Weighted cluster bounds for the extended Hubbard model on a chain with four-rings and four sites per cell at n = 1/2

Spin-½ electrons move on an infinite one-dimensional lattice with sites A, B, C and D in each cell. Each cell's bonds, with the far end's cell offset in brackets, are of five types:
  α: A–B, C–D(1)
  β: A–D
  γ: B–C
  δ: A–D(1)
  ζ: D–A(1)
Coordination numbers are 4 for A and D, and 2 for B and C.

  H = Σ_bonds [−t T_ij + V n_i n_j] + Σ_sites U d_i,

with T_ij = Σ_σ (c†_iσ c_jσ + h.c.), n_i = n_i↑ + n_i↓ and d_i = n_i↑ n_i↓. Here t = 1, V = 2 and U = 1. There are n = 1/2 electrons per site, or 2 per cell, and e is the ground-state energy per site. How well do clusters of 2 to 8 sites bound e from below?

Bounds are rounded outwards (lower ones down, upper ones up), and levels are rounded down unless marked “about”. Unless stated otherwise, gaps and percentages come from the printed numbers.

Single bonds. Sharing each site's terms equally among its bonds writes H − μ Σ n_i, with μ = −0.5, as a sum of two-site operators h.
  α, 2 per cell (1 = A, 2 = B): h = −T_12 + 2 n_1 n_2 + 0.25 d_1 + 0.5 d_2 + 0.125 n_1 + 0.25 n_2. With N = 0 to 4 electrons the lowest levels are 0, 0.1875 − 0.0625√257 ≥ −0.8145, −0.6276, 4.9375 − 0.0625√265 ≥ 3.9200 and 9.5.
  β, 1 per cell (1 = A, 2 = D): h = −T_12 + 2 n_1 n_2 + 0.25(d_1 + d_2) + 0.125(n_1 + n_2). The levels are 0, −0.875, 1.375 − 0.125√305 ≥ −0.8081, 3.625 and 9.
  γ, 1 per cell (1 = B, 2 = C): h = −T_12 + 2 n_1 n_2 + 0.5(d_1 + d_2) + 0.25(n_1 + n_2). The levels are 0, −0.75, 1.75 − 0.25√73 ≥ −0.3861, 4.25 and 10.
  δ, 1 per cell (1 = A, 2 = D): the same h as β.
  ζ, 1 per cell (1 = D, 2 = A): the same h as β.
A cell has ⟨Σ n_i⟩ = 2, so e ≥ [2 × (−0.8145) − 0.875 − 0.75 − 0.875 − 0.875 − 0.5 × 2]/4 = −1.5010.

Upper bounds come from trial states. Uncorrelated sites, filled at random so as to minimize just the on-site terms, have energy 0.75. A Hartree–Fock state with no appreciable local spins and about equal densities on equivalent sites gives e ≤ −0.6262. Matrix-product states of bond dimension 16, 40 and 100 give e ≤ −0.6452, −0.6726 and −0.6755. A gap is the distance from a lower bound to −0.6755, relative to the energy 0.75 + 0.6755 = 1.4255 gained over the uncorrelated sites.

Anderson's clusters. Averaging a ground state over the lattice's symmetries keeps its energy and gives equivalent terms equal means. The equivalent sites are A ~ D and B ~ C. So if a cluster operator h has the same total coefficient, for each type of term, as one cell of H − μ Σ n_i, then 4e − 2μ = ⟨h⟩, which is at least the lowest level λ of h over all sectors of particle number and Sᶻ. Each bound has its own best μ, and a cluster's means refer to a mixture of the lowest states of h with the right density. Several clusters (I, II, …) may share h, and then their λ add. In equal sharing, each of them counts once for every symmetric copy that it has per cell. The table gives the lower bound on e when each total is shared equally, and when the shares are optimized. Sites are named by position, so B1 is site B of cell 1.
row | sites | shape | bonds | largest sector | equal weights | optimized | gap | seconds
(a) | A0 B0 D0; A0 D1 A2; A0 B0 C0 | path; path; path | 1α 1β; 1δ 1ζ; 1α 1γ | 9 | −1.2583 | −1.1758 | 35% | 0.2
(b) | A0 B0 C0; A0 D0 D1; C0 D1 A2 | path; path; path | 1α 1γ; 1β 1δ; 1α 1ζ | 9 | −1.2583 | −1.1758 | 35% | 0.2
(c) | A0 B0 C0 D1; A0 D0 A1 D1 | 4-ring; 4-ring | 2α 1γ 1δ; 2β 1δ 1ζ | 36 | −1.1162 | −1.1028 | 30% | 0.2
(d) | A0 B0 C0 D1; C0 A1 D1 A2 | 4-ring; star | 2α 1γ 1δ; 1α 1β 1ζ | 36 | −1.1597 | −1.0955 | 29% | 0.2
(e) | A0 B0 C0 D0 D1; A0 B0 D0 A1 D1 | 4-ring, one dangling site; 4-ring, one dangling site | 2α 1β 1γ 1δ; 1α 2β 1δ 1ζ | 100 | −1.0212 | −0.9465 | 19% | 0.7
(f) | A0 B0 C0 D0 D1; A0 B0 C0 D1 A2 | 4-ring, one dangling site; 4-ring, one dangling site | 2α 1β 1γ 1δ; 2α 1γ 1δ 1ζ | 100 | −0.9665 | −0.9016 | 16% | 0.6
(g) | A0 B0 C0 D0 A1 D1 | two 4-rings | 2α 2β 1γ 1δ 1ζ | 400 | −0.9150 | −0.8814 | 14% | 0.3
(h) | A0 B0 C0 A1 D1 A2 | 4-ring, two dangling sites | 2α 1β 1γ 1δ 1ζ | 400 | −0.8560 | −0.7924 | 8.2% | 0.5
(i) | A0 B0 C0 D0 A1 B1 D1 | two 4-rings, one dangling site | 3α 2β 1γ 1δ 1ζ | 1225 | −0.8934 | −0.8712 | 14% | 2
(j) | A0 B0 C0 D0 A1 D1 A2 | two 4-rings, one dangling site | 2α 2β 1γ 1δ 2ζ | 1225 | −0.8021 | −0.7431 | 4.7% | 2
(k) | D0 A1 B1 C1 D1 A2 D2 A3 | two 4-rings, two dangling sites | 2α 2β 1γ 1δ 3ζ | 4900 | −0.7530 | −0.7144 | 2.7% | 9
With equal weights (i) loses to some smaller cluster. Optimized, (j) with 7 sites beats every equal-weight row. At equal size, optimized (h) beats (g) despite having fewer bonds.

Number the sites as listed, from 1. Row (c) has bonds α 12 34, γ 23, δ 14 in I and β 12 34, δ 14, ζ 23 in II. Its optimized weights, at μ = 0.04, round to
  h on I = −2(T_12 + T_34)/2 − T_23 − 0.95 T_14 + 0.76(d_1 + d_4)/2 + 2(d_2 + d_3)/2 + 4(n_1 n_2 + n_3 n_4)/2 + 2 n_2 n_3 + 1.86 n_1 n_4 + 0.23(n_1 + n_4)/2 − 0.08(n_2 + n_3)/2.
  h on II = −(T_12 + T_34)/2 − 0.05 T_14 − T_23 − 0.71(d_1 + d_4)/2 + 1.95(d_2 + d_3)/2 + 2(n_1 n_2 + n_3 n_4)/2 + 0.14 n_1 n_4 + 2 n_2 n_3 − 0.31(n_1 + n_4)/2.
With 0, 1, 2, … electrons the lowest levels are about 0.00, −1.94, −2.825, −1.22, 0.15, 7.41, 14.36, 23.86, 34.50 on I; 0.00, −1.24, −1.666, −1.665, −1.632, −0.09, 2.56, 9.16, 17.18 on II. The proved minima give e ≥ [−2.8255 − 1.6658 + 0.04 × 2]/4 ≥ −1.1029. A separate certificate, not shown, has less rounded coefficients, and its own minima over all particle numbers give −1.1028.

Row (d) has bonds α 12 34, γ 23, δ 14 in I and α 13, β 23, ζ 34 in II. Its optimized weights, at μ = 0.69, round to
  h on I = −1.25(T_12 + T_34)/2 − T_23 − T_14 − 0.69(d_1 + d_4)/2 + 1.5(d_2 + d_3)/2 + 2.24(n_1 n_2 + n_3 n_4)/2 + 2 n_2 n_3 + 2 n_1 n_4 − 0.32(n_1 + n_4)/2 − 0.8(n_2 + n_3)/2.
  h on II = −0.75 T_13 − T_23 − T_34 − 0.07 d_2 + 2.83 d_3 − 0.07 d_4 + 0.5 d_1 + 1.76 n_1 n_3 + 2 n_2 n_3 + 2 n_3 n_4 − 0.33 n_2 − 0.39 n_3 − 0.34 n_4 − 0.58 n_1.
The levels are about 0.00, −1.92, −3.095, −2.71, −2.05, 3.25, 8.61, 15.61, 23.53 on I; 0.00, −1.99, −2.667, −2.44, −2.45, −2.657, −2.665, 8.75, 22.95 on II. The proved minima give e ≥ [−3.0949 − 2.6672 + 0.69 × 2]/4 ≥ −1.0956. A separate certificate with less rounded coefficients gives −1.0955.

Row (g) has bonds α 12 36, β 14 56, γ 23, δ 16, ζ 45. In its certificate, at μ = 0.53, h is the sum over rows of the coefficient times the average of the operators.
operators | equal share | mean at equal shares (uncertified) | optimized coefficient, rounded
d_i on A and D, total 2:
  d_1, d_6 | 1/2 | 0.05 | 3.74
  d_4, d_5 | 1/2 | 0.04 | −1.74
n_i on A and D, total −1.06:
  n_1, n_6 | 1/2 | 0.45 | −2.15
  n_4, n_5 | 1/2 | 0.55 | 1.09
The terms that leave no choice add −2(T_12 + T_36)/2 − (T_14 + T_56)/2 − T_23 − T_16 − T_45 + 2(d_2 + d_3)/2 + 4(n_1 n_2 + n_3 n_6)/2 + 2(n_1 n_4 + n_5 n_6)/2 + 2 n_2 n_3 + 2 n_1 n_6 + 2 n_4 n_5 − 1.06(n_2 + n_3)/2.
The levels are about 0.00, −2.90, −4.589, −4.585, −4.581, −3.31, −2.04, 4.34, 10.26, 17.38, 24.96, 35.55, 47.76. The proved minimum gives e ≥ [−4.5890 + 0.53 × 2]/4 ≥ −0.8823. A separate certificate with less rounded coefficients gives −0.8814. Equal weights let ⟨n_4⟩ exceed ⟨n_1⟩ by 0.10, and the optimum brings both to about 0.49.

Reweighting (g) gains 0.0336, or 14% of its gap at equal weights. By the unrounded bounds of separate runs, reweighting only n_i gives 23% of that gain and only d_i gives 2%.

The gap 0.2059 of (g) splits among the terms of H by the difference of their uncertified means:
term | coefficient per site | mean in the bound | in the best trial state | part of the gap
T_ij on α bonds | −0.5 | 0.8737 | 0.8270 | 0.0234
T_ij on β bonds | −0.25 | 0.3869 | 0.3612 | 0.0064
T_ij on γ bonds | −0.25 | 0.9857 | 1.2145 | −0.0572
T_ij on δ bonds | −0.25 | 0.9121 | 0.5928 | 0.0798
T_ij on ζ bonds | −0.25 | 0.9176 | 0.3380 | 0.1449
d_i on A and D | 0.5 | 0.0455 | 0.0341 | −0.0057
d_i on B and C | 0.5 | 0.0551 | 0.1046 | 0.0248
n_i n_j on α bonds | 1 | 0.1094 | 0.1040 | −0.0054
n_i n_j on β bonds | 0.5 | 0.1691 | 0.0781 | −0.0455
n_i n_j on γ bonds | 0.5 | 0.0967 | 0.1605 | 0.0319
n_i n_j on δ bonds | 0.5 | 0.0995 | 0.0633 | −0.0181
n_i n_j on ζ bonds | 0.5 | 0.0276 | 0.0805 | 0.0265
These approximate parts add up to 0.2058.

Result: −0.7144 ≤ e ≤ −0.6755, a gap of 2.7%. The lower bound comes from row (k), by a separate certificate that is not shown. The best mean-field energy found, −0.6262, is too high by 0.0493 to 0.0882.